Boundary terms in a cluster bound for the Kondo–Heisenberg model on the chain at n = 1

Spin-½ electrons move on an infinite one-dimensional lattice. Each site i also has a localized spin ½, labelled i′. The bonds are j–(j+1). Each site has two bonds.

  H = Σ_bonds [−t T_ij + J′ S_i′·S_j′] + Σ_sites J_K S_i·S_i′,

with T_ij = Σ_σ (c†_iσ c_jσ + h.c.) and S_i the spin at i. Here t = 1, J′ = 0.5 and J_K = 3. There is n = 1 electron per site, and e is the ground-state energy per site.

Take 4 consecutive sites, numbered 1 to 4. Which equalities between the means of equivalent operators raise its lower bound on e most, starting from equal weights?

Bounds are rounded outwards (lower ones down, upper ones up). Gaps and percentages come from the printed numbers.

Averaging a ground state over the lattice's symmetries keeps its energy and gives equivalent terms equal means. So if a cluster operator h has the same total coefficient, for each type of term, as one cell of H, then e = ⟨h⟩, which is at least the lowest level λ of h over all sectors of particle number and Sᶻ. Particle–hole symmetry makes a chemical potential unnecessary. A cluster's means refer to the lowest state of h, or to a mixture if there are several. The cluster has the bonds 12 23 34. Equal weights give
  h = −(1/3)(T_12 + T_23 + T_34) + 0.75(S_1·S_1′ + S_2·S_2′ + S_3·S_3′ + S_4·S_4′) + (1/6)(S_1′·S_2′ + S_2′·S_3′ + S_3′·S_4′),
and e ≥ −2.6594. The largest sector has 346 states. Some of the means that should agree are (uncertified)
  S_1·S_1′ −0.634, S_2·S_2′ −0.543;
  T_12 0.808, T_23 0.736;
  S_1′·S_2′ −0.228, S_2′·S_3′ −0.205.

Upper bounds come from trial states. Uncorrelated sites, filled at random so as to minimize just the on-site terms, have energy −2.25. A Fermi sea among frozen local spins (hardly any net spin) gives e ≤ −1.6524. Matrix-product states of bond dimension 16 and 40 give e ≤ −2.5369 and −2.5370. A gap is the distance from a lower bound to −2.5370, relative to the energy −2.25 + 2.5370 = 0.2870 gained over the uncorrelated sites.

If operators F and G are equivalent in the lattice, a multiple of F − G may be added to h, and the best one forces ⟨F⟩ = ⟨G⟩. Below, operators are averaged over the permutations generated by (1 4)(2 3). We write q_i = n_i − 1, Y_ij = Σ_σ (c†_iσ c_jσ + h.c.)(n_i,−σ − n_j,−σ)² and S_ij = ½ c†_i σ c_j + h.c. (σ being the Pauli matrices). For the five types of operator whose means disagree most, among simple ones on up to three orbitals, imposing just the most violated relation gives
  Y_12 − Y_23, with mean 0.122: e ≥ −2.6580;
  S_2·S_2′ − S_1·S_1′, with mean 0.091: e ≥ −2.5991;
  q_2² − q_1², with mean 0.085: e ≥ −2.6124;
  q_2² T_34 − q_1² T_23, with mean 0.081: e ≥ −2.6416;
  T_12 − T_23, with mean 0.072: e ≥ −2.6588.
Each step below makes such trials and keeps the best, reoptimizing all coefficients.
step | F | G | ⟨F⟩, ⟨G⟩ before | both after | lower bound | its rise as a share of the starting gap
1 | S_2·S_2′ | S_1·S_1′ | −0.543, −0.634 | −0.597 | −2.5991 | 49%
2 | T_12 | T_23 | 0.878, 0.370 | 0.608 | −2.5498 | 40%
3 | S_1·S_2′ | S_2·S_3′ | 0.096, 0.074 | 0.083 | −2.5482 | 1.3%
4 | S_1·S_2 | S_2·S_3 | −0.088, −0.093 | −0.090 | −2.5479 | 0.2%
5 | Y_12 | Y_23 | 0.549, 0.546 | 0.547 | −2.5479 | 0%
6 | S_1′·S_13 | S_2′·S_24 | 0.005, −0.002 | 0.001 | −2.5478 | 0.1%

Steps 3, 4, 5 and 6 bring in operators that h did not contain. Rounded to three decimals, the final certificate adds to h
  1.442(S_2·S_2′ − S_1·S_1′) + 0.142(T_12 − T_23) + 0.278(S_1·S_2′ − S_2·S_3′) + 0.134(S_1·S_2 − S_2·S_3) + 0.036(Y_12 − Y_23) + 0.011(S_1′·S_13 − S_2′·S_24).
With 0, 1, 2, … electrons the lowest levels are about −0.27, −1.55, −2.499, −2.523, −2.548, −2.523, −2.499, −1.55, −0.27. The proved minimum gives e ≥ −2.5478.

Optimizing the weights of H's terms imposes 3 relations and gives −2.5484. Whole families (on any orbitals, primed or not), with P_ij = c†_i↑ c†_i↓ c_j↓ c_j↑ + h.c. and X_ij = Σ_σ (c†_iσ c_jσ + h.c.)(n_i,−σ − ½), add to that:
family | more relations | lower bound | share of that gap closed
+ q_k² S_i·S_j | 14 | −2.5477 | 6.1%
+ S_i·S_j | 4 | −2.5478 | 5.3%
+ Y_ij | 1 | −2.5482 | 1.8%
+ q_i² | 1 | −2.5482 | 1.8%
+ q_k² T_ij | 1 | −2.5483 | 0.9%
+ the families on up to two orbitals together | 10 | −2.5477 | 6.1%
+ the families on up to three orbitals together | 26 | −2.5477 | 6.1%
The single families' largest mismatches at the optimized weights are q_1² S_2·S_2′ −0.031 against q_2² S_1·S_1′ −0.042; S_1′·S_3 −0.039 against S_1·S_3′ −0.046; Y_12 0.557 against Y_23 0.547; q_2² 0.132 against q_1² 0.118; q_2² T_34 0.087 against q_1² T_23 0.078.
The families q_i q_j, P_ij, X_ij, q_i² q_j² and S_k·S_ij, with five relations in all, gain next to nothing alone and have no row. The last row took 0.3 s from a warm start, and the six chosen relations reach 99.9% of its gain over their starting point.

The gap 0.0107 of the best bound splits among the terms of H by the difference of their uncertified means:
term | coefficient per site | mean in the bound | in the best trial state | part of the gap
S_i·S_i′ | 3 | −0.62230 | −0.63677 | −0.04341
T_ij | −1 | 0.60321 | 0.55848 | 0.04473
S_i′·S_j′ | 0.5 | −0.15500 | −0.13661 | 0.00920
These approximate parts add up to 0.01052.

Result: −2.5477 ≤ e ≤ −2.5370, a gap of 3.7%. The lower bound comes from adding the family q_k² S_i·S_j, by a separate certificate that is not shown.